A lower bound on the ¹D° energy of I⁴⁷⁺, starting from three moments of the distance between electrons

In I⁴⁷⁺, N = 6 electrons move around a fixed nucleus of charge Z = 53. In atomic units their nonrelativistic Hamiltonian is H = Σ h_i + Σ 1/r_ij, with h = −½∇² − Z/r and the second sum over the 15 pairs. We bound E, the lowest energy with total spin S = 0, orbital angular momentum L = 2 and odd parity, in the continuum and not just in a basis set. H conserves those and the z components of S and L, so we fix them all. States and levels of H always mean those of this sector. Working is shown rounded, but the final bounds have been verified in interval arithmetic from the exact integrals. Bounds on E are rounded outwards, and the windows between them come from the printed numbers. Some other working uses unrounded values, so its last digits may not match, and a number printed as zero may only be small.

Shells and pairs
The levels of h are −Z²/2n², which is −1404.5 for the K shell (1s) and −351.125 for the L shell (2s and 2p). Call everything orthogonal to them external, or X. There h ≥ −Z²/18 = −156.1. The lowest occupation of the shells is K²L⁴, with a one-electron energy of −(3/2)Z² = −4213.5. Its only ¹D° term comes from the configuration 1s² 2s 2p³.

The mean of any function of r₁₂ in a pair state is a combination of the direct and exchange radial integrals F^k and G^k of its k-th Legendre component. For Z = 1 these are:
integral | r₁₂ | 1/r₁₂ | 1/r₁₂²
F⁰(1s,1s) | 35/16 | 5/8 | 2/3
F⁰(1s,2s) | 1007/162 | 17/81 | 0.09007
G⁰(1s,2s) | −896/19683 | 16/729 | 512/10935
F⁰(1s,2p) | 2549/486 | 59/243 | 0.08833
G¹(1s,2p) | −896/2187 | 112/2187 | 256/3645
F⁰(2s,2s) | 2167/256 | 77/512 | 4/105
F⁰(2s,2p) | 2001/256 | 83/512 | 17/420
G¹(2s,2p) | −837/256 | 45/512 | 3/56
F⁰(2p,2p) | 1815/256 | 93/512 | 11/210
F²(2p,2p) | −165/256 | 45/512 | 2/21

They scale as 1/Z, Z and Z². Here are the pair states at Z = 53, with the mean number of pairs that the ¹D° term has in each.
pair | number | integrals | ⟨r₁₂⟩ | ⟨1/r₁₂⟩ | ⟨1/r₁₂²⟩
1s² ¹S | 1 | F⁰ | 0.04127 | 33.12 | 1873
1s2s ¹S | 1/2 | F⁰ + G⁰ | 0.1164 | 12.29 | 384.5
1s2s ³S | 3/2 | F⁰ − G⁰ | 0.1181 | 9.960 | 121.5
1s2p ¹P° | 3/2 | F⁰ + (1/3)G¹ | 0.09638 | 13.77 | 313.9
1s2p ³P° | 9/2 | F⁰ − (1/3)G¹ | 0.1015 | 11.96 | 182.4
2s² ¹S | 0 | F⁰ | 0.1597 | 7.971 | 107.0
2s2p ¹P° | 3/2 | F⁰ + (1/3)G¹ | 0.1269 | 10.14 | 163.9
2s2p ³P° | 3/2 | F⁰ − (1/3)G¹ | 0.1680 | 7.039 | 63.54
2p² ¹S | 0 | F⁰ + (2/5)F² | 0.1289 | 11.49 | 254.1
2p² ³P | 3/2 | F⁰ − (1/5)F² | 0.1362 | 8.695 | 93.63
2p² ¹D | 3/2 | F⁰ + (1/25)F² | 0.1333 | 9.813 | 157.8
The pairs 2s² ¹S and 2p² ¹S have the same symmetry. The element between them, −G¹(2s,2p)/√3, is 0.03562 for r₁₂ and −2.689 for 1/r₁₂.

The upper bound
Summed over the pairs, the repulsion is 33.12 + (1/2)·12.29 + (3/2)·9.960 + (3/2)·13.77 + (9/2)·11.96 + (3/2)·10.14 + (3/2)·7.039 + (3/2)·8.695 + (3/2)·9.813 = 182.2, so the hydrogenic state has the energy −4031.3. With Z − q in place of Z in its orbitals, it has −(3/2)(Z² − q²) + 3.439(Z − q). That is least at q = 1.15, and gives E ≤ −4033.2. Hydrogenic orbitals with the separate charges 52.6 for 1s, 51.3 for 2s and 50.4 for 2p, made orthogonal in order of n, give E ≤ −4034.5.

A first lower bound
Bazley's inequality says that 1/r₁₂ ≥ Π(Π r₁₂ Π)⁻¹Π for any projector Π on pair states. For each pair we may choose Π according to where the other electrons are, since that commutes with everything that acts on the pair. Take Π to project on the KK, KL or LL pair states, whichever makes the number of K electrons 2. The resulting Hamiltonian conserves the occupation of the shells. With two K electrons, each pair within the K and L shells keeps a repulsion of 1/⟨r₁₂⟩. The exception is 2s² ¹S with 2p² ¹S, whose 2 × 2 matrix has to be inverted. That gives them 6.672 and 8.267, with −1.844 between them. All other pairs keep nothing.

In K²L⁴ the repulsion kept is 24.23 + (1/2)·8.589 + (3/2)·8.464 + (3/2)·10.38 + (9/2)·9.849 + (3/2)·7.879 + (3/2)·5.951 + (3/2)·7.342 + (3/2)·7.503 = 144.1, which gives an energy of −4069.4. In K²L³X, the K and L electrons must have spin 1/2. Of such terms, 1s² 2s² 2p with 1s² 2p³ ²P° keeps the least repulsion, 24.23 + 8.589 + 3·8.464 + (1/2)·10.38 + (3/2)·9.849 + 6.672 + (1/2)·7.879 + (3/2)·5.951 = 97.7 in 1s² 2s² 2p, likewise 106.9 in 1s² 2p³, and −1.5 between them. The lower eigenvalue of that matrix is 97.5. In the same way, each other occupation that occurs in the sector has a floor under its energy.
occupation | one-electron energy ≥ | lowest term | repulsion kept | floor
K²L³X | −4018.4 | 1s² 2s² 2p with 1s² 2p³ ²P° | 97.5 | −3921.0
K²L²X² | −3823.4 | 1s² 2s² with 1s² 2p² ¹S | 64.5 | −3758.9
KL⁵ | −3160.1 | – | 0 | −3160.1
KL⁴X | −2965.1 | – | 0 | −2965.1
KL³X² | −2770.0 | – | 0 | −2770.0
L⁵X | −1911.7 | – | 0 | −1911.7
L⁴X² | −1716.6 | – | 0 | −1716.6
Of the remaining occupations that symmetry doesn't rule out, K²LX³ has the lowest floor, −3587.1.
Every floor is higher, so E ≥ −4069.4.

Spending the spare energy
The other occupations have energy to spare, and we can trade it for more repulsion in the lowest one. Write V = 1/r₁₂, W = Π(Π r₁₂ Π)⁻¹Π and Q = 1 − Π. Bazley's inequality loses Δ = ΠVΠ − W. For any operator Y, expanding (1 − r₁₂Y)†V(1 − r₁₂Y) ≥ 0 gives V ≥ Y + Y† − Y†r₁₂Y. With Y = (1 − τ)W + τVΠ, that is V ≥ ΠVΠ − (1 − τ)²Δ + τ(QVΠ + ΠVQ). The last term takes the pair out of Π, and we remove it by completing a square with any κ > 0:
V ≥ ΠVΠ − (1 − τ)²Δ − τ²σ²/κ − κQ, where σ² = ΠV²Π − (ΠVΠ)².
The best τ is Δκ/(Δκ + σ²), which recovers τΔ. In return, a pair that is outside Π now attracts with strength κ. We use this only where the other electrons' shells are those of K²L⁴ less a pair in Π, with its own κ and τ for KK, KL and LL pairs, and keep Bazley's inequality elsewhere.

For example, 1s2p ³P° has Δ = 11.96 − 1/0.1015 = 2.11 and σ² = 182.4 − 11.96² = 39.2. For small κ a class of pairs recovers about κΔ²/σ². Q can be divided as well. Let a pair with both electrons external pay κ′ in place of κ. If σ′² is the share of σ² that comes from such states, then σ²/κ becomes (σ² − σ′²)/κ + σ′²/κ′. Finding σ′² takes further exact integrals, beyond the three moments. Summed over the pairs:
pairs | Δ | σ² | σ′² | Δ²/σ²
KK | 8.90 | 775 | 538 | 0.10
KL | 18.7 | 513 | 190 | 0.68
LL | 10.5 | 232 | 130 | 0.48

Each other occupation pays for every pair whose removal leaves the same shells as removing a pair from K²L⁴. Its spare energy, the height of its floor above −4069.4, has to cover both that payment and the gain in the bound.
occupation | spare energy | payment
K²L³X | 148.4 | 2κ_KL + 3κ_LL
K²L²X² | 310.5 | κ′_LL
KL⁵ | 909.3 | 5κ_KK + 10κ_KL
KL⁴X | 1104 | κ_KK + 4κ_KL
KL³X² | 1299 | κ′_KL
L⁵X | 2158 | 5κ_KK
L⁴X² | 2353 | κ′_KK

The occupation with the least to spare for each payment is K²L³X. A unit of its spare energy buys at first 0.68/2 = 0.34 from KL pairs or 0.48/3 = 0.16 from LL pairs, if κ′ = κ. It pays nothing for KK pairs, so only the other occupations limit κ_KK. We optimize the prices in several forms, to two digits, and note which occupation has the least left over.
form | κ_KK | κ_KL | κ_LL | κ′_KK | κ′_KL | κ′_LL | least left over | gain
all equal | 26 | 26 | 26 | 26 | 26 | 26 | K²L³X | 16.8
only KK pairs | 180 | 0 | 0 | 180 | 0 | 0 | KL⁵ | 6.0
only KK and KL pairs | 62 | 58 | 0 | 62 | 58 | 0 | KL⁵ | 16.4
only KK and LL pairs | 170 | 0 | 45 | 170 | 0 | 45 | K²L³X | 12.9
κ′ = κ in each class | 100 | 35 | 19 | 100 | 35 | 19 | K²L³X | 20.1
all free | 100 | 35 | 17 | 2300 | 1200 | 280 | K²L³X | 25.9

The proof
KK pairs: σ²/κ is 237/100 + 538/2300 = 2.61, so take τ = 0.77 ≈ 8.90/(8.90 + 2.61). The loss is 0.23²·8.90 + 0.77²·2.61 = 2.02.
KL pairs: σ²/κ is 323/35 + 190/1200 = 9.38, so take τ = 0.67 ≈ 18.7/(18.7 + 9.38). The loss is 0.33²·18.7 + 0.67²·9.38 = 6.25.
LL pairs: σ²/κ is 102/17 + 130/280 = 6.45, so take τ = 0.62 ≈ 10.5/(10.5 + 6.45). The loss is 0.38²·10.5 + 0.62²·6.45 = 4.00.
So K²L⁴ keeps a repulsion of 182.2 − 12.2 = 170.0, for an energy of −4043.5. After paying, the lowest other floors are −3921.0 − 2·35 − 3·17 = −4042.0 for K²L³X, −3758.9 − 280 = −4038.9 for K²L²X² and −1716.6 − 2300 = −4016.6 for L⁴X².

Result
−4043.6 ≤ E ≤ −4034.5. The window of 9.1 is 5.0% of the hydrogenic state's repulsion, where Bazley's inequality alone left 34.9.